Ground-state bootstrap of a soft mode with two components

On the whole of ℝ², with ħ = 1, H = ½(p_x² + p_y²) + V and
  V = −0.5(x² + y²) + (x² + y²)² + 0.5x²y² − 2x².
Bound the ground energy E₀ on both sides.

Bounds, including derived ones, are rounded outwards (lower ones down, upper ones up). Widths, growth factors and percentages come from the printed numbers, and keep two significant digits.

Expanded, V = x⁴ + 2.5x²y² + y⁴ − 2.5x² − 0.5y². The ground state is invariant under y → −y and x → −x. The partial derivatives of V are
  V_x = 4x³ + 5xy² − 5x
  V_y = 5x²y + 4y³ − y
Stationarity, ⟨[H, O]⟩ = 0, gives
  O = xp_x: ⟨p_x²⟩ = 4⟨x⁴⟩ + 5⟨x²y²⟩ − 5⟨x²⟩
  O = yp_y: ⟨p_y²⟩ = 5⟨x²y²⟩ + 4⟨y⁴⟩ − ⟨y²⟩
So E₀ = ⟨ε⟩, with ε = 3x⁴ + 7.5x²y² + 3y⁴ − 5x² − y².

Every state has ⟨O†O⟩ ≥ 0, and the ground state also has ⟨O†[H, O]⟩ ≥ 0, as O cannot lower its energy. For O = ∂_x + W, with a polynomial W, these are ⟨P⟩ ≥ 0 and ⟨N⟩ ≥ 0, where
  P = xV_x + W² − W_x, N = ½V_xx − 2WV_x + 0.5|∇W|², and likewise in the other variables.

From below:
  O = ∂_x + 0.5x: P₁ = 4x⁴ + 5x²y² − 4.75x² − 0.5
  O = ∂_y + 2.1y: P₂ = 5x²y² + 4y⁴ + 3.41y² − 2.1
  ε − 0.5P₁ − 0.5P₂ = x⁴ + 2.5x²y² + y⁴ − 2.625x² − 2.705y² + 1.3
This equals −0.57 + 0.6x²y² + vᵀGv, where the positive pivots of G's Gaussian elimination show that it is a sum of squares:
  v = (y², x², 1), G = [1, 0.95, −1.3525; 0.95, 1, −1.3125; −1.3525, −1.3125, 1.87], pivots ≈ 1.0, 0.098, 0.033
Hence E₀ ≥ −0.57.

From above:
  O = ∂_x + 1.9x: N₃ = −15.2x⁴ − 19x²y² + 25x² + 2.5y² − 0.695
  O = ∂_y + 3y: N₄ = −30x²y² − 24y⁴ + 2.5x² + 12y² + 4
  −ε − 0.21N₃ − 0.16N₄ = 0.192x⁴ + 1.29x²y² + 0.84y⁴ − 0.65x² − 1.445y² − 0.49405
This equals −1.14 + 0.54x²y² + vᵀGv:
  v = (y², x², 1), G = [0.84, 0.375, −0.7225; 0.375, 0.192, −0.325; −0.7225, −0.325, 0.64595], pivots ≈ 0.84, 0.025, 0.024
Hence E₀ ≤ 1.14.

From below:
  O = ∂_x − 0.52x + 0.86x³ + 0.6xy²: P₅ = 0.7396x⁶ + 1.032x⁴y² + 0.36x²y⁴ + 3.1056x⁴ + 4.376x²y² − 7.3096x² − 0.6y² + 0.52
  O = ∂_x − 0.52x + 0.85x³ + 0.67xy²: N₆ = −6.8x⁶ − 13.86x⁴y² − 6.7x²y⁴ + 15.91125x⁴ + 14.5063x²y² + 0.22445y⁴ − 0.526x² + 2.1516y² − 2.3648
  O = ∂_y + 0.99y + 0.96x²y + 0.65y³: P₇ = 0.9216x⁴y² + 1.248x²y⁴ + 0.4225y⁶ + 6.9008x²y² + 5.287y⁴ − 0.96x² − 1.9699y² − 0.99
  O = ∂_y + y + 0.7x²y + 0.86y³: N₈ = −7x⁴y² − 14.2x²y⁴ − 6.88y⁶ + 0.245x⁴ − 5.814x²y² − 2.9518y⁴ + 3.2x² + 10.58y²
  ε − 0.619P₅ − 0.0674N₆ − 0.584P₇ − 0.0359N₈ = 0.0005076x⁶ + 0.0084416x⁴y² + 0.009688x²y⁴ + 0.000252y⁶ − 0.00358015x⁴ − 0.00781322x²y² + 0.00323369y⁴ + 0.0058548x² − 0.00301824y² + 0.41566752
This equals 0.412 + Σ vᵀGv:
  v = (y², x², 1), G = [0.00323369, 0.00040339, −0.00150912; 0.00040339, 0.00015985, −0.0005426; −0.00150912, −0.0005426, 0.00366752], pivots ≈ 0.0032, 1.1×10⁻⁴, 0.0018
  v = (xy², x³, x), G = [0.010094, 0.0011608, −0.00431; 0.0011608, 0.0005076, −0.00187; −0.00431, −0.00187, 0.00694], pivots ≈ 0.010, 3.7×10⁻⁴, 5.1×10⁻⁵
  v = (y³, x²y), G = [0.000252, −0.000203; −0.000203, 0.00612], pivots ≈ 2.5×10⁻⁴, 0.0060
Hence E₀ ≥ 0.412.

Give weight 1 to x and y and weight 2 to each momentum. Both conditions, for all O up to a total weight, and stationarity, for products of two such O, form a semidefinite program in the moments. Its least and greatest ⟨H⟩ bound E₀, and its duals are checked exactly. The width between the bounds is relative to the zero-point energy, E₀ − min V ≈ 2.03.

constraints | free moments | lower | upper | width | seconds
⟨V⟩ with position moments only | 5 | −1.5626 | none | — | 0.02
weight 2, without ⟨O†[H, O]⟩ ≥ 0 | 5 | −0.45 | none | — | 0.02
weight 2 (8 operators) | 5 | −0.45 | 1.10 | 0.76 | 0.03
weight 3 (16 operators) | 10 | 0.434 | 0.73 | 0.15 | 0.05
weight 4 (30 operators) | 16 | 0.46435 | 0.510 | 0.022 | 0.09
weight 5 (50 operators) | 25 | 0.4646445 | 0.464690 | 2.2×10⁻⁵ | 0.2
weight 6 (80 operators) | 35 | 0.46464843 | 0.46464861 | 8.9×10⁻⁸ | 0.6

Trial states give E₀ ≤ 0.493 (Hartree product) and E₀ ≤ 0.46464847 (44 oscillator states a variable). The bootstrap's upper bound passes the first at weight 5.

With constraints left out at weight 5, each bound's distance from the opposite end of the best interval, [0.46464843, 0.46464847], grows by the factor in brackets:

restriction | lower | upper
no product of two momenta | 0.46438 (×68) | 0.504 (×950)
⟨O†O⟩ only without momenta | 0.46447 (×45) | 0.4687 (×97)
⟨O†[H, O]⟩ ≥ 0 only to weight 4, stationarity kept | 0.46435 (×75) | 0.510 (×1100)
no O of weight 5 acts on x | 0.46435 (×75) | 0.501 (×870)
no O of weight 5 acts on y | 0.46444 (×53) | 0.4721 (×180)

The same constraints bound other means. The further columns are uncertified.

mean of | certified at weight 5 | a loose optimum at weight 2, without ⟨O†[H, O]⟩ ≥ 0 | Hartree product state
x² | [0.56612, 0.56617] | 1.06 | 0.55
y² | [0.24874, 0.24875] | 0.24 | 0.24
x²y² | [0.11856, 0.11858] | 0 within 10⁻⁴ | 0.13
x⁴ | [0.71023, 0.71031] | 1.39 | 0.68
p_x² | [0.60315, 0.60326] | 0.24 | 0.60

The covariance of x² and y² is in [−0.02228, −0.02223], so they are anticorrelated. The variance of y is at least 0.248, so the dipole sum rule makes its polarizability at least 4 × 0.248² ≥ 0.246. A Gaussian with variances 0.43 and 0.25 gives E₀ ≤ 0.602, above the best upper bound by 6.8% of the zero-point energy.